Weighted cluster bounds for the mass-imbalanced Hubbard model on a chain with four-rings and four sites per cell at n = 1/4

Spin-½ electrons move on an infinite one-dimensional lattice with sites A, B, C and D in each cell. Each cell's bonds, with the far end's cell offset in brackets, are of four types:
  α: A–C
  β: B–C, A–B(1)
  γ: B–D
  δ: A–A(1), C–C(1)
Coordination numbers are 4 for A and C, 3 for B, and 1 for D.

  H = Σ_bonds [−t↑ T↑_ij − t↓ T↓_ij] + Σ_sites U d_i,

with T↑_ij = c†_i↑ c_j↑ + h.c., T↓_ij = c†_i↓ c_j↓ + h.c., n_i = n_i↑ + n_i↓ and d_i = n_i↑ n_i↓. Here t↑ = 1, t↓ = 0.5 and U = 8. There are n = 1/4 electrons per site, or 1 per cell, with any magnetization, and e is the ground-state energy per site. How well do clusters of 2 to 8 sites bound e from below?

Bounds are rounded outwards (lower ones down, upper ones up), and levels are rounded down unless marked “about”. Unless stated otherwise, gaps and percentages come from the printed numbers.

Single bonds. Sharing each site's terms equally among its bonds writes H − μ Σ n_i, with μ = −3.5, as a sum of two-site operators h.
  α, 1 per cell (1 = A, 2 = C): h = −T↑_12 − 0.5 T↓_12 + 2(d_1 + d_2) + 0.875(n_1 + n_2). With N = 0 to 4 electrons the lowest levels are 0, −0.125, 2.75 − 0.5√13 ≥ 0.9472, 3.625 and 7.5.
  β, 2 per cell (1 = B, 2 = C): h = −T↑_12 − 0.5 T↓_12 + (8/3) d_1 + 2 d_2 + (7/6) n_1 + 0.875 n_2. The levels are 0, 49/48 − (1/48)√2353 ≥ 0.0102, 1.2799, 259/48 − (1/48)√2833 ≥ 4.2869 and 8.75.
  γ, 1 per cell (1 = B, 2 = D): h = −T↑_12 − 0.5 T↓_12 + (8/3) d_1 + 8 d_2 + (7/6) n_1 + 3.5 n_2. The levels are 0, 7/3 − (1/6)√85 ≥ 0.7967, 3.6602, 37/3 − (1/6)√565 ≥ 8.3717 and 20.
  δ, 2 per cell (1 = A, 2 = A): the same h as α.
A cell has ⟨Σ n_i⟩ = 1, so e ≥ [−0.125 + 2 × (0) + 0 + 2 × (−0.125) − 3.5]/4 ≥ −0.9688.

Upper bounds come from trial states. Uncorrelated sites, filled at random so as to minimize just the on-site terms, have energy 0. A Hartree–Fock state (local spins up to 0.19, a net spin of 0.12 per site) gives e ≤ −0.5489. A matrix-product state of bond dimension 16 gives e ≤ −0.5489, with Sᶻ = 1/2 per cell. A gap is the distance from a lower bound to −0.5489, relative to the energy 0.5489 gained over the uncorrelated sites.

Anderson's clusters. Averaging a ground state over the lattice's symmetries keeps its energy and gives equivalent terms equal means. The equivalent sites are A ~ C. So if a cluster operator h has the same total coefficient, for each type of term, as one cell of H − μ Σ n_i, then 4e − μ = ⟨h⟩, which is at least the lowest level λ of h over all sectors of particle number and Sᶻ. Each bound has its own best μ, and a cluster's means refer to a mixture of the lowest states of h with the right density. Several clusters (I, II, …) may share h, and then their λ add. In equal sharing, each of them counts once for every symmetric copy that it has per cell. The table gives the lower bound on e when each total is shared equally, and when the shares are optimized. Sites are named by position, so B1 is site B of cell 1.
row | sites | shape | bonds | largest sector | equal weights | optimized | gap | seconds
(a) | A0 B1 D1; A0 C0 C1 | path; path | 1β 1γ; 1α 1δ | 9 | −0.9341 | −0.8670 | 58% | 0.1
(b) | A0 C0 B1 C1; A0 B1 C1 D1 | 4-ring; star | 1α 2β 1δ; 2β 1γ | 36 | −0.8679 | −0.7503 | 37% | 0.3
(c) | A0 B0 C0 D0; A0 A1 B1 D1 | path; path | 1α 1β 1γ; 1β 1γ 1δ | 36 | −0.9271 | −0.9005 | 64% | 0.2
(d) | A0 C0 B1 C1 D1 | 4-ring, one dangling site | 1α 2β 1γ 1δ | 100 | −0.7391 | −0.7111 | 30% | 0.2
(e) | A0 C0 A1 B1 C1 D1 | three 4-rings, one dangling site | 2α 2β 1γ 2δ | 400 | −0.6450 | −0.6377 | 16% | 0.5
(f) | A0 B0 C0 A1 B1 C1 D1 | three 4-rings, two dangling sites | 2α 3β 1γ 2δ | 1225 | −0.6577 | −0.6314 | 15% | 3
(g) | A0 C0 A1 B1 C1 D1 C2 | three 4-rings, two dangling sites | 2α 2β 1γ 3δ | 1225 | −0.6381 | −0.6063 | 10% | 4
(h) | A0 A1 C1 A2 B2 C2 D2 C3 | three 4-rings, three dangling sites | 2α 2β 1γ 4δ | 4900 | −0.6376 | −0.5908 | 7.6% | 18
With equal weights (f) loses to some smaller cluster. Optimized, (f) with 7 sites beats every equal-weight row.

Number the sites as listed, from 1. Row (a) has bonds β 12, γ 23 in I and α 12, δ 23 in II. Its optimized weights, at μ = −2.54, round to
  h on I = −T↓_12 − 0.5 T↓_23 − 2 T↑_12 − T↑_23 + 4 d_1 + 8 d_2 + 8 d_3 + 1.86 n_1 + 2.54 n_2 + 2.54 n_3.
  h on II = −0.5 T↓_12 − T↓_23 − T↑_12 − 2 T↑_23 + 4 d_1 + 4 d_2 + 4 d_3 + 0.07 n_1 + 2.07 n_2 + 1.08 n_3.
With 0, 1, 2, … electrons the lowest levels are about 0.000, −0.002, 2.35, 5.42, 11.89, 21.96, 33.88 on I; 0.00, −0.927, −0.60, 1.36, 5.33, 10.63, 18.44 on II. The proved minima give e ≥ [−0.0019 − 0.9267 − 2.54]/4 ≥ −0.8672. A separate certificate, not shown, has less rounded coefficients, and its own minima over all particle numbers give −0.8670.

Row (b) has bonds α 12, β 13 34, δ 24 in I and β 12 23, γ 24 in II. Its optimized weights, at μ = −1.05, round to
  h on I = −0.5 T↓_12 − 0.01 T↓_13 − 0.66 T↓_34 − T↓_24 − T↑_12 − 0.92 T↑_13 − 0.95 T↑_34 − 2 T↑_24 + 4.29 d_1 + 5.22 d_2 + 6.41 d_4 + 8.52 d_3 − 0.05 n_1 + 1.04 n_2 + 0.98 n_4 − 0.03 n_3.
  h on II = −0.33(T↓_12 + T↓_23)/2 − 0.5 T↓_24 − 0.13(T↑_12 + T↑_23)/2 − T↑_24 + 0.08(d_1 + d_3)/2 − 0.52 d_2 + 8 d_4 + 0.13(n_1 + n_3)/2 + 1.08 n_2 + 1.05 n_4.
The levels are about 0.00, −1.950, −1.951, −1.53, 0.24, 4.43, 10.61, 18.63, 28.32 on I; 0.000, −0.001, −0.0004, 0.07, 0.18, 0.32, 1.04, 2.91, 12.08 on II. The proved minima give e ≥ [−1.9508 − 0.0007 − 1.05]/4 ≥ −0.7504. A separate certificate with less rounded coefficients gives −0.7503.

Row (d) has bonds α 12, β 13 34, γ 35, δ 24. Its optimized weights, at μ = −0.91, round to
  h = −0.5 T↓_12 + 0.04 T↓_13 − 1.04 T↓_34 − 0.5 T↓_35 − T↓_24 − T↑_12 − 0.9 T↑_13 − 1.1 T↑_34 − T↑_35 − 2 T↑_24 + 3.88 d_1 + 5.77 d_2 + 6.35 d_4 + 8 d_3 + 8 d_5 − 0.04 n_1 + 0.9 n_2 + 0.96 n_4 + 0.91 n_3 + 0.91 n_5.
The levels are about 0.00, −1.935, −1.933, −1.70, −0.60, 1.62, 5.50, 11.70, 19.86, 28.87, 39.28. The proved minimum gives e ≥ [−1.9349 − 0.91]/4 ≥ −0.7113. A separate certificate with less rounded coefficients gives −0.7111.

Row (e) has bonds α 12 35, β 14 45, γ 46, δ 13 25. In its certificate, at μ = −1.13, h is the sum over rows of the coefficient times the average of the operators.
operators | equal share | mean at equal shares (uncertified) | optimized coefficient, rounded
d_i on A and C, total 16:
  d_1, d_5 | 1/2 | 0.01 | 9.49
  d_2, d_3 | 1/2 | 0.003 | 6.51
n_i on A and C, total 2.26:
  n_1, n_5 | 1/2 | 0.40 | 1.53
  n_2, n_3 | 1/2 | 0.27 | 0.73
The terms that leave no choice add −(T↑_12 + T↑_35)/2 − 0.5(T↓_12 + T↓_35)/2 − 2(T↑_14 + T↑_45)/2 − (T↓_14 + T↓_45)/2 − T↑_46 − 0.5 T↓_46 − 2(T↑_13 + T↑_25)/2 − (T↓_13 + T↓_25)/2 + 8 d_4 + 8 d_6 + 1.13 n_4 + 1.13 n_6.
The levels are about 0.00, −1.421, −1.421, −1.19, −0.43, 0.83, 2.86, 6.40, 10.23, 15.77, 22.07, 30.67, 41.04. The proved minimum gives e ≥ [−1.4211 − 1.13]/4 ≥ −0.6378. A separate certificate with less rounded coefficients gives −0.6377. Equal weights let ⟨n_1⟩ exceed ⟨n_2⟩ by 0.13, and the optimum brings both to about 0.34.

Reweighting (e) gains 0.0073, or 7.6% of its gap at equal weights. By the unrounded bounds of separate runs, reweighting only n_i gives 93% of that gain and only d_i gives 26%.

The gap 0.0888 of (e) splits among the terms of H by the difference of their uncertified means:
term | coefficient per site | mean in the bound | in the best trial state | part of the gap
T↑_ij on α bonds | −0.25 | 0.3369 | 0.3864 | −0.012
T↓_ij on α bonds | −0.125 | 0.2721 | 0.0000 | 0.034
T↑_ij on β bonds | −0.5 | 0.4131 | 0.4554 | −0.021
T↓_ij on β bonds | −0.25 | 0.1480 | 0.0000 | 0.037
T↑_ij on γ bonds | −0.25 | 0.1792 | 0.4691 | −0.072
T↓_ij on γ bonds | −0.125 | 0.0437 | 0.0000 | 0.005
T↑_ij on δ bonds | −0.5 | 0.3564 | 0.2149 | 0.071
T↓_ij on δ bonds | −0.25 | 0.2917 | 0.0000 | 0.073
d_i on A and C | 4 | 0.0057 | 0.0000 | −0.023
d_i on B | 2 | 0.0014 | 0.0000 | −0.003
d_i on D | 2 | 0.00002 | 0.0000 | −0.00004

Result: −0.5908 ≤ e ≤ −0.5489, a gap of 7.6%. The lower bound comes from row (h), by a separate certificate that is not shown.